How strongly can electrons and light ions of charge 2 bind?

Electrons of charge −1 and mass 1 neutralize ions of charge 2 and principal masses 50, 50 and 500, in three dimensions, with Coulomb forces, in Hartree units. Both are fermions, whose numbers of flavours (spins and valleys, electrons first) are (2, 8), (6, 2), (6, 4), (8, 1) or (12, 4). We bound e, the least energy per ion over all numbers of particles.

The ratios of lower to upper bounds come from the printed numbers, and are rounded up.

Freeze one species, and let the other, with ν flavours and density ρ, move among them. By the Lieb–Thirring inequality its kinetic energy is at least K∫ρ^(5/3), with K = 0.3(6π²/(1.456ν))^(2/3)/m, where the geometric mean mass m is 1 for electrons and 107.8 for ions. Each step is rounded to the safe side.

Baxter's inequality bounds the whole Coulomb energy by −pΣ1/Dᵢ, Dᵢ being a moving particle's distance to the nearest frozen one, and p = 5 for electrons or 8 for ions. Add and subtract μ for each moving particle. Minimizing over ρ, the well (p/r − μ)₊ around each frozen particle costs at most w/√μ, with w = (π²/2)(0.6/K)^(3/2)p³. So e ≥ −2μ − w/√μ for electrons, and −μ − 2w/√μ for ions.

Flavours | (2, 8) | (6, 2) | (6, 4) | (8, 1) | (12, 4)
electrons move: K | 2.235 | 1.074 | 1.074 | 0.8869 | 0.6769
w | 85.81 | 257.6 | 257.6 | 343.3 | 514.8
best μ | 7.72 | 16.1 | 16.1 | 19.5 | 25.5
e ≥ | −46.4 | −96.4 | −96.4 | −117 | −153
ions move: K | 0.008228 | 0.02073 | 0.01306 | 0.03291 | 0.01306
w | 1573350 | 393431 | 786778 | 196687 | 786778
best μ | 13500 | 5370 | 8520 | 3380 | 8520
e ≥ | −40583 | −16108 | −25568 | −10147 | −25568

Thomas–Fermi theory keeps the screening. By Teller's theorem its molecules lie above their separate atoms. For an atom of charge z, any screened potential zχ(br)/r with χ(0) = 1 gives E ≥ −1.6π(0.6/K)^(3/2)z^(5/2)I/√b − z²bJ/2, with I = ∫χ^(5/2)dy/√y and J = ∫χ′²dy. The best b turns that into −cz^(7/3)/K.

χ(y) | I, a Beta function | J | c ≤
(1 − y), cut at 1 | B(1/2, 7/2) = 0.9817 | 1 | 2.609
(1 − y)⁸, cut at 1 | B(1/2, 21) = 0.3891 | 64/15 | 2.283
(1 + y)^(−2) | B(1/2, 9/2) = 0.8590 | 4/5 | 2.216
(1 + y)^(−11/2) | B(1/2, 53/4) = 0.4915 | 121/48 | 2.239

By the Lieb–Oxford inequality, exchange and correlation gain at most 1.64∫ρ^(4/3). A share x of the kinetic energy caps that at 1.64²/(4xK) for each moving particle (all for unit charge; moving ions have z = 1/2, and 16 times the energy). So e ≥ −a/(1 − x) − s/x, which at best is −(√a + √s)², with the atoms' a = 11.17/K and s = 1.3448/K for electrons, and 14.08/K and 10.7584/K for ions. Finally, split H = (T₁ + θV) + (T₂ + (1 − θ)V) to use both kinetic energies. Bounds −A and −B go with the coupling's square, so e ≥ −θ²A − (1 − θ)²B, or −AB/(A + B) at best.

Flavours | (2, 8) | (6, 2) | (6, 4) | (8, 1) | (12, 4)
electrons move: a | 4.998 | 10.41 | 10.41 | 12.60 | 16.51
s | 0.6018 | 1.253 | 1.253 | 1.517 | 1.987
e ≥ | −9.07 | −18.9 | −18.9 | −22.9 | −30.0
ions move: a | 1712 | 679.3 | 1079 | 427.9 | 1079
s | 1308 | 519.0 | 823.8 | 327.0 | 823.8
e ≥ | −6013 | −2386 | −3789 | −1504 | −3789
electrons' θ, by Teller | 0.998 | 0.992 | 0.995 | 0.99 | 0.992
e ≥, both, by Baxter | −46.4 | −95.9 | −96.1 | −116 | −153
e ≥, both, by Teller | −9.06 | −18.8 | −18.9 | −22.6 | −29.8

From above, distant atoms with two electrons in one spherical 1s orbital and the direction-averaged reduced mass 500/507 give e ≤ −2.808. Fermi seas at ion density n give tn^(2/3) − un^(1/3), or −u²/(4t) at best.

Flavours | (2, 8) | (6, 2) | (6, 4) | (8, 1) | (12, 4)
t, kinetic | 9.127 | 4.409 | 4.400 | 3.660 | 2.778
u, exchange | 3.530 | 3.940 | 3.393 | 4.511 | 3.127
e ≤, seas | −0.341 | −0.880 | −0.654 | −1.38 | −0.879
best lower/best upper | 3.23 | 6.70 | 6.74 | 8.05 | 10.7

So the matter is stable, and its binding is known to within a factor that runs from 3.23 to 10.7.